Quantum Max Cut on a 3-regular graph with 8 vertices and 12 edges, with weights

On 8 qubits, hᵢⱼ = (1 − SWAPᵢⱼ)/2 projects on a singlet. Bound the top eigenvalue λ of Σ w hᵢⱼ over the 12 edges:
w = 2 on 1–2, 1–6, 1–8, 3–7, 4–5, 5–6, 5–8, 6–7, 7–8
w = 1 on 2–3, 2–4, 3–4

Bounds are rounded outwards (lower ones down, upper ones up). Percentages come from the printed bounds, and the share of λ that the matching achieves is rounded down.

Any state's score bounds λ from below. A maximum cut, {1,4,5,7} | {2,3,6,8}, misses 2–3, 4–5, and scores 18/2 as a product state. Singlets on the matching 1–8, 2–3, 4–5, 6–7 leave 1/4 on the other edges, and score 7 + 14/4 = 10.5.

From above, a star of d edges has Σh ≤ (d+1)/2, so the positive parts of 2⟨h⟩ − 1 form a fractional matching. Its dual, yᵢ + yⱼ ≥ w with y = 3/2 on {1,5,7} and 1/2 on {2,3,4,6,8}, gives λ ≤ (21 + 7)/2 = 14.

Squares of Hermitian operators are nonnegative, and expand by h² = h and {hᵢⱼ, hᵢₖ} = (hᵢⱼ + hᵢₖ − hⱼₖ)/2. Images are under the 12 symmetries generated by (3 4)(5 7), (6 8) and (1 5)(2 4).
  (2 − (h₁₂ + h₁₆ + h₁₈))² = 4 − 2(h₁₂ + h₁₆ + h₁₈) − 0.5(h₂₆ + h₂₈ + h₆₈), weight 6, 3 images
  (3 − 2(h₂₃ + h₂₄ + h₃₄))² = 9 − 6(h₂₃ + h₂₄ + h₃₄), weight 1
The weighted sum is ≥ 0, with constant 3×6×4 + 9 = 81. Dropping non-edges, each coefficient of −h should reach 6w:
  1–2, 3–7, 4–5: 6×2 = 12
  1–6, 1–8, 5–6, 5–8, 6–7, 7–8: 6×2 = 12
  2–3, 2–4, 3–4: 6
So λ ≤ 81/6 = 13.5.

Diagonalization certifies 12.30180 ≤ λ ≤ 12.30181. Measured from the lower end, the stars are 14% off and these squares 9.7%. At level k of a hierarchy, a semidefinite program finds the best sum of squares of degree-k polynomials in Paulis or swaps:
  Pauli level 1 (7 moments): λ ≤ 17.4372, 42% off
  swap level 1 (37 moments): λ ≤ 12.7099, 3.3% off
  Pauli level 2 (37 moments): λ ≤ 12.4022, 0.82% off
  swap level 1 plus products of two edges (76 moments): λ ≤ 12.30181, <0.001% off

Uncertified ⟨h⟩ at swap level 1 (in brackets, one of several top eigenstates, symmetrized), for one edge of each symmetry class: 0.65 (0.53) on 1–2, 0.61 (0.64) on 1–6, 0.50 (0.50) on 2–3. The relaxation puts 7.556 on the 21 pairs within {1…7}, where a total spin ≥ 1/2 allows (7 − 1)(7 + 3)/8 = 7.5. That constraint with its symmetry images gives 12.6925, closing 4% of the gap.

Total spin 4 scores 0. For each lower total spin S, the top eigenvalue, and its bound from swap level 1 with ⟨hS²⟩ = S(S+1)⟨h⟩ imposed:
  S = 3, irrep [7,1], dimension 8 − 1 = 7: x/2 ≈ 5.562, where x² − 14x + 32 = 0; bound 5.562
  S = 2, irrep [6,2], dimension 28 − 8 = 20: x/2 ≈ 9.279, where x⁴ − 45x³ + 702x² − 4416x + 9184 = 0; bound 9.528
  S = 1, irrep [5,3], dimension 56 − 28 = 28: 11.941; bound 12.119
  S = 0, irrep [4,4], dimension 70 − 56 = 14: x/2 ≈ 12.302, where x³ − 48x² + 697x − 2986 = 0; bound 12.463
Only S = 0 has a bound reaching λ.

By the printed squares alone, the matching achieves 10.5/13.5 ≥ 77.7% of λ.